The scattering length of the finite-range potential (1 − r²)²/r in the s wave, bounded by its Born series

In the continuum in three dimensions, H = −∇² + g v(r) (ħ = 1, mass ½), with v(r) = (1 − r²)²/r for r < 1 and v = 0 beyond. At zero energy and ℓ = 0 the radial function R approaches 1 − a/r. How tightly do N Born terms confine a at g = 80 and g = −2.2, and what changes with ℓ = 1?

Bounds are rounded outwards (lower ones down, upper ones up), as is the limit on the eigenvalues x, but coefficients in formulas go to the nearest. Percentages, except shares of μ, come from the printed numbers.

Expand R = Σ(−g)ⁿfₙ from the free solution f₀ = 1. Later orders are bounded and solve −fₙ₊₁″ − 2fₙ₊₁′/r = v fₙ with fₙ₊₁′(1) = −fₙ₊₁(1). Then a = m₀g − m₁g² + m₂g³ − …, with mₙ = fₙ₊₁(1).

v f₀ = 1/r − 2r + r³
f₁ = 8/15 − r/2 + r³/6 − r⁵/30
m₀ = 1/6 ≈ 0.1666667
v f₁ = 8/(15r) − 1/2 − 16r/15 + 7r²/6 + 8r³/15 − 13r⁴/15 + 7r⁶/30 − r⁸/30
f₂ = 83/400 − 4r/15 + r²/12 + 4r³/45 − 7r⁴/120 − 4r⁵/225 + 13r⁶/630 − 7r⁸/2160 + r¹⁰/3300
m₁ = 568/10395 ≈ 0.05464165
m₂ = 189361/9979200, m₃ ≈ 0.006653269, m₄ ≈ 0.002337130, m₅ ≈ 0.0008212877, m₆ ≈ 0.0002886304

These are moments of a positive measure μ on the eigenvalues x of the Birman–Schwinger kernel K = √v (−∇²)⁻¹ √v, and a = ∫ g dμ/(1 + gx). Here Tr K = 8/15 ≈ 0.53333 and Tr K² = 47/360 ≈ 0.13056, which exceeds each x², so 0 < x < 1/2.7. For g > −2.7, Jensen's inequality for dμ shows that (g/6)/(1 + 1136g/3465) is below a for repulsion and above it for attraction. For x dμ it gives a ≤ g/6 − (568g²/10395)/(1 + 189361g/545280). For (1 − 2.7x)dμ, whose mean is (m₁ − 2.7m₂)/(m₀ − 2.7m₁) = 113351/636480, it gives a ≥ 0.0368564g/(1 + 113351g/636480) + 0.129810g/(1 + 10g/27). With m₀m₂ − m₁² ≈ 0.00017688, m₀m₃ − m₁m₂ ≈ 0.000072022 and m₁m₃ − m₂² ≈ 3.4734×10⁻⁶, the two-point Gauss rule sharpens the first formula to (g/6 + 0.0132196g²)/(1 + 0.407168g + 0.0196364g²). Decimals are shown rounded, while these formulas, the Born sums and the bounds use unrounded ones. The tables use such rules for N moments, fixing nodes at the ends of the range as needed (Radau, Lobatto), and gaps are relative to a as found by direct integration.

At g = 80 the series diverges, its radius being below m₀/m₁ ≈ 3.050:
N | Born sum | lower | upper | gap
1 | 13.33 | 0.435 | 13.4 | 1990%
2 | −336.4 | 0.489 | 1.92 | 219%
3 | 9379 | 0.532 | 1.184 | 99.95%
4 | −263100 | 0.615 | 1.064 | 69%
5 | 7395000 | 0.618 | 0.698 | 12%
6 | −2.079×10⁸ | 0.6465 | 0.694 | 7.3%
7 | 5.845×10⁹ | 0.6469 | 0.6561 | 1.4%
Direct integration (uncertified) gives 0.6523, so the upper bound has 92% of the slack at N = 4. The hard sphere's a ≤ 1 beats the upper bound up to N = 4.

At g = −2.2 the sector has no bound state, since 2.2 < 2.7:
N | Born sum | lower | upper | gap
1 | −0.3667 | −1.98 | −0.36 | 107%
2 | −0.6311 | −1.80 | −1.31 | 32%
3 | −0.8332 | −1.68 | −1.487 | 13%
4 | −0.9890 | −1.586 | −1.5189 | 4.4%
5 | −1.109 | −1.5241 | −1.519950 | 0.27%
6 | −1.203 | −1.52024 | −1.5200072 | 0.015%
Direct integration (uncertified) gives −1.5200083, so the four-term sum misses by 35% and the Gauss rule by 0.073%.

With ℓ = 1, R approaches r − a/r², R/r = Σ(−g)ⁿfₙ, f₀ = 1 and −fₙ₊₁″ − 4fₙ₊₁′/r = v fₙ with fₙ₊₁′(1) = −3fₙ₊₁(1):
v f₀ = 1/r − 2r + r³
f₁ = 8/45 − r/4 + r³/9 − r⁵/40
m₀ = 1/72 ≈ 0.01388889
v f₁ = 8/(45r) − 1/4 − 16r/45 + 11r²/18 + 8r³/45 − 179r⁴/360 + 29r⁶/180 − r⁸/40
f₂ = 413/21600 − 2r/45 + r²/40 + 8r³/405 − 11r⁴/504 − r⁵/225 + 179r⁶/19440 − 29r⁸/15840 + r¹⁰/5200
m₁ = 886/1216215 ≈ 0.0007284896
m₂ = 189353/4003084800, m₃ ≈ 3.273228×10⁻⁶
Now Tr K = 8/45 ≈ 0.17778 and Tr K² = 43/6480 ≈ 0.0066358, so 0 < x < 1/12.2. For g > −12.2, 0.00793027g/(1 + 0.0302736g) + 0.00595862g/(1 + 5g/61) ≤ a ≤ g/72 − (886g²/1216215)/(1 + 0.0649313g). At g = 80 that is 0.248 ≤ a ≤ 0.359, around the integrated 0.283, a gap of 39% instead of 99.95%. The Gauss rule (g/72 + 0.000481714g²)/(1 + 0.0871346g + 0.00116459g²) gives a ≥ 0.271. Numerically, the largest x is 1/13.92 instead of 1/2.845, and its share of μ 62% instead of 92%.